Which solvable potential comes closest to a linear potential with an exponential centre?

In the continuum in three dimensions, H = −∇² + V(r) (ħ = 1, mass ½), with V(r) = r − 2e^(−r). With n radial nodes, bound the levels (n = 1, ℓ = 0), (n = 0, ℓ = 2), (n = 1, ℓ = 1) and (n = 2, ℓ = 0) by pointwise comparison with solvable potentials. Errors, in brackets, are relative to the kinetic energy.

Bounds are rounded outwards (lower ones down, upper ones up). Errors and the gap come from the printed numbers.

Let U be V plus the centrifugal term. If U − W ≥ c everywhere, min–max puts each level above c plus W's level, and U − W ≤ c puts it below. Each c is proved in interval arithmetic, for rounded parameters. Only some of the forms tried are listed. On each side the last is the best, leaving aside any that barely improves on a simpler one. Errors are measured from the middle of the node count's interval.

For n = 1, ℓ = 0, U = r − 2e^(−r), and a validated node count gives 3.801 < E < 3.802, with a kinetic energy near 1.49.
- The Pöschl–Teller form, W = α²s(s − 1)/sinh²(αr) − α²b(b + 1) sech²(αr), has the level −α²(b − s − 2n)² if b > s + 2n. With α = 0.36, s = 0.9 and b = 6.01: W = −0.011664/sinh²(0.36r) − 5.46006096 sech²(0.36r) and U − W ≥ 4.926, tightest at r ≈ 0.49 and 3.2. Adding −(0.36·3.11)² ≈ −1.254 gives E ≥ 3.67 (8.8%).
- The oscillator form, W = s(s − 1)/r² + b²r², has the level b(4n + 2s + 1). With s = 1 and b = 0.445: W = 0.198025r² and U − W ≤ 1.127, tightest at r ≈ 2.8. Adding 0.445·7 ≈ 3.115 gives E ≤ 4.25 (30%).
- The trigonometric Rosen–Morse form, W = s(s − 1)α²/sin²(αr) − bα cot(αr), has the level −b²/(2n + 2s)² + α²(n + s)² inside a wall at π/α. With α = 0.52, s = 1.57 and b = 3.58: W = 0.24198096/sin²(0.52r) − 1.8616 cot(0.52r) and U − W ≤ 2.71, tightest at r ≈ 0.61 and 3.4. Adding 1.3364² − (3.58/5.14)² ≈ 1.301 gives E ≤ 4.02 (15%).
- From above, the search found no gain from moving s away from 1 in the oscillator form.
The gap is 23%. This is how far the two best curves lie from U:
r | 0.38 | 0.93 | 2.8 | 3.7 | 4.6
probability inside r | 2% | 15% | 50% | 86% | 98%
Pöschl–Teller, below | 0.065 | 0.206 | 0.026 | 0.058 | 0.397
trigonometric Rosen–Morse, above | 0.678 | 0.144 | 0.062 | 0.021 | 0.651

For n = 0, ℓ = 2, U = r − 2e^(−r) + 6/r², and a validated node count gives 4.0796 < E < 4.0797, with a kinetic energy near 1.55.
- The Coulomb form, W = s(s − 1)/r² − b/r, has the level −b²/(2n + 2s)². With s = 3 and b = 7.21: W = 6/r² − 7.21/r and U − W ≥ 5.219, tightest at r ≈ 2.5. Adding −(7.21/6)² ≈ −1.444 gives E ≥ 3.77 (20%).
- Pöschl–Teller, with α = 0.23, s = 2.73 and b = 9.93: W = 0.24984141/sinh²(0.23r) − 5.74149621 sech²(0.23r) and U − W ≥ 6.8033, tightest at r ≈ 1.7 and 3.3. Adding −(0.23·7.2)² ≈ −2.74234 gives E ≥ 4.060 (1.3%).
- Oscillator, with s = 3 and b = 0.449: W = 6/r² + 0.201601r² and U − W ≤ 1.098, tightest at r ≈ 2.8. Adding 0.449·7 ≈ 3.143 gives E ≤ 4.25 (11%).
- Trigonometric Rosen–Morse, with α = 0.37, s = 3.7 and b = 7.41: W = 1.367631/sin²(0.37r) − 2.7417 cot(0.37r) and U − W ≤ 3.2284, tightest at r ≈ 1.7 and 3.4. Adding 1.369² − (7.41/7.4)² ≈ 0.8715 gives E ≤ 4.100 (1.3%).

For n = 1, ℓ = 1, U = r − 2e^(−r) + 2/r², and a validated node count gives 4.6931 < E < 4.6932, with a kinetic energy near 1.74.
- Coulomb, with s = 2 and b = 7.26: W = 2/r² − 7.26/r and U − W ≥ 5.239, tightest at r ≈ 2.5. Adding −(7.26/6)² ≈ −1.464 gives E ≥ 3.77 (53%).
- Pöschl–Teller, with α = 0.24, s = 1.79 and b = 9.99: W = 0.08145216/sinh²(0.24r) − 6.32390976 sech²(0.24r) and U − W ≥ 6.8433, tightest at r ≈ 1.1 and 4.0. Adding −(0.24·6.2)² ≈ −2.2141 gives E ≥ 4.629 (3.7%).
- Oscillator, with s = 2 and b = 0.401: W = 2/r² + 0.160801r² and U − W ≤ 1.476, tightest at r ≈ 3.3. Adding 0.401·9 ≈ 3.609 gives E ≤ 5.09 (23%).
- Trigonometric Rosen–Morse, with α = 0.39, s = 2.71 and b = 6.33: W = 0.70484661/sin²(0.39r) − 2.4687 cot(0.39r) and U − W ≤ 3.4111, tightest at r ≈ 1.1 and 4.1. Adding 1.4469² − (6.33/7.42)² ≈ 1.3657 gives E ≤ 4.777 (4.8%).

For n = 2, ℓ = 0, U = r − 2e^(−r), and a validated node count gives 5.321 < E < 5.322, with a kinetic energy near 1.92.
- Pöschl–Teller, with α = 0.26, s = 0.87 and b = 9.8: W = −0.00764556/sinh²(0.26r) − 7.154784 sech²(0.26r) and U − W ≥ 6.771, tightest at r ≈ 0.51 and 4.4. Adding −(0.26·4.93)² ≈ −1.643 gives E ≥ 5.12 (10%).
- Oscillator, with s = 1 and b = 0.365: W = 0.133225r² and U − W ≤ 1.834, tightest at r ≈ 3.9. Adding 0.365·11 ≈ 4.015 gives E ≤ 5.85 (28%).
- Trigonometric Rosen–Morse, with α = 0.41, s = 1.81 and b = 5.04: W = 0.24645141/sin²(0.41r) − 2.0664 cot(0.41r) and U − W ≤ 3.634, tightest at r ≈ 0.70 and 4.6. Adding 1.5621² − (5.04/7.62)² ≈ 2.003 gives E ≤ 5.64 (17%).

By these comparisons, the step from (n = 1, ℓ = 0) up to (n = 0, ℓ = 2) is between 0.04 and 0.43, which proves their order.